The spin of five strongly repelling electrons on a seven-site cluster with 10 bonds

The seven sites have one orbital each, and the 10 bonds are 1–2–3–4–5, 1–5, 1–6, 1–7, 2–6, 3–6 and 3–7. The Hamiltonian is H = −Σ tᵢⱼhᵢⱼ + U Σ nᵢ↑nᵢ↓, where hᵢⱼ = Σσ (c†ᵢσ cⱼσ + h.c.) hops along a bond. The hopping tᵢⱼ is 0.5 on 4–5, and 1 on the other bonds.

This finite Hubbard model holds five electrons, and E(S) is its lowest energy with total spin S. Which spin does the ground state have at large U, and from which U on can that be proved?

Each U that suffices for the proof is rounded up, as are bounds marked ≤. Ratios come from the printed numbers.

The one-electron levels are −3.02820, −0.78078, −0.62407, −0.22279, 1, 1.28078 and 2.37506. The fully polarized state fills the lowest five, for an energy of −3.6558 at any U. Let T be the hopping, P project on states with no doubly occupied site, and Q = 1 − P. At U = ∞ only PTP is left.

S | multiplets in P | in Q | lowest of T | lowest of PTP
1/2 | 105 | 385 | −8.2420 | −4.3917
3/2 | 84 | 140 | −7.6840 | −4.4440
5/2 | 21 | 0 | −3.6558 | −3.6558

The quartet wins at U = ∞, and since that state feels no repulsion, its energy E* ≈ −4.4440 is an upper bound at every U. For another spin, let γ be the height of PTP above E*, and κ the depth of T below E*, so that Q(H − E*)Q ≥ U − κ. With B = QTP, the Schur complement shows that this spin lies above E* once U > κ + ‖B(PTP − E*)⁻¹B†‖, and more crudely once U > κ + ‖B‖²/γ. For S = 1/2 the crude value is about 3.7980 + 19.86/0.0523. Keeping all of QHQ gives the exact U at which the spin passes E*. Each value is rounded up and verified (0.1 s in all), and covers every larger U. S = 5/2 has no states in Q, and stays above E*.

S | κ | γ | ‖B‖² | U that suffices: crude | with the resolvent | with all of QHQ
1/2 | 3.7980 | 0.0523 | 19.86 | 384 | 255 | 248

So the ground state is a quartet for every U ≥ 248. The crude test asks for 1.55 times that, and the resolvent for 1.03 times. The quartet's own energy is lower at finite U, and an upper bound found at one U holds for all smaller U. Using it in place of E* extends the proof a step at a time.

from U | E(3/2) ≤ | first other spin to reach it | proved down to U
248 | −4.4915 | 1/2 | 129
129 | −4.5349 | 1/2 | 89.4
89.4 | −4.5746 | 1/2 | 69.6
69.6 | −4.6109 | 1/2 | 57.7
57.7 | −4.6444 | 1/2 | 49.8
49.8 | −4.6752 | 1/2 | 44.2
44.2 | −4.7035 | 1/2 | 40
40 | −4.7296 | 1/2 | 36.7

Together these prove S = 3/2 for all U ≥ 36.7, where we stop. Uncertified values of E(S) − E*, for the spins that depend on U, are:

U | S = 1/2 | S = 3/2
10 | −1.001 | −0.988
20 | −0.539 | −0.546
50 | −0.199 | −0.230
100 | −0.076 | −0.117
200 | −0.012 | −0.059
500 | 0.026 | −0.024
1000 | 0.039 | −0.012

Other electron numbers N < 7 go the same way. Near ties at U = ∞ are left undecided.

N | E* | other S | κ | γ | ‖B‖² | U with the resolvent | with all of QHQ
2 | −4.8623 (S = 0) | 1 | −1.0533 | 1.0533 | 0.00 | 0 | 0
3 | −5.1242 (S = 1/2) | 3/2 | −0.6912 | 0.6912 | 0.00 | 0 | 0
4 | −5.0793 (S = 1) | 0 | 2.5387 | 0.1571 | 18.99 | 58.9 | 52.8
4 | the same | 2 | −0.4235 | 0.4235 | 0.00 | 0 | 0
6 | −2.794 (S = 0 or 1, within 0.01) | – | – | – | – | – | –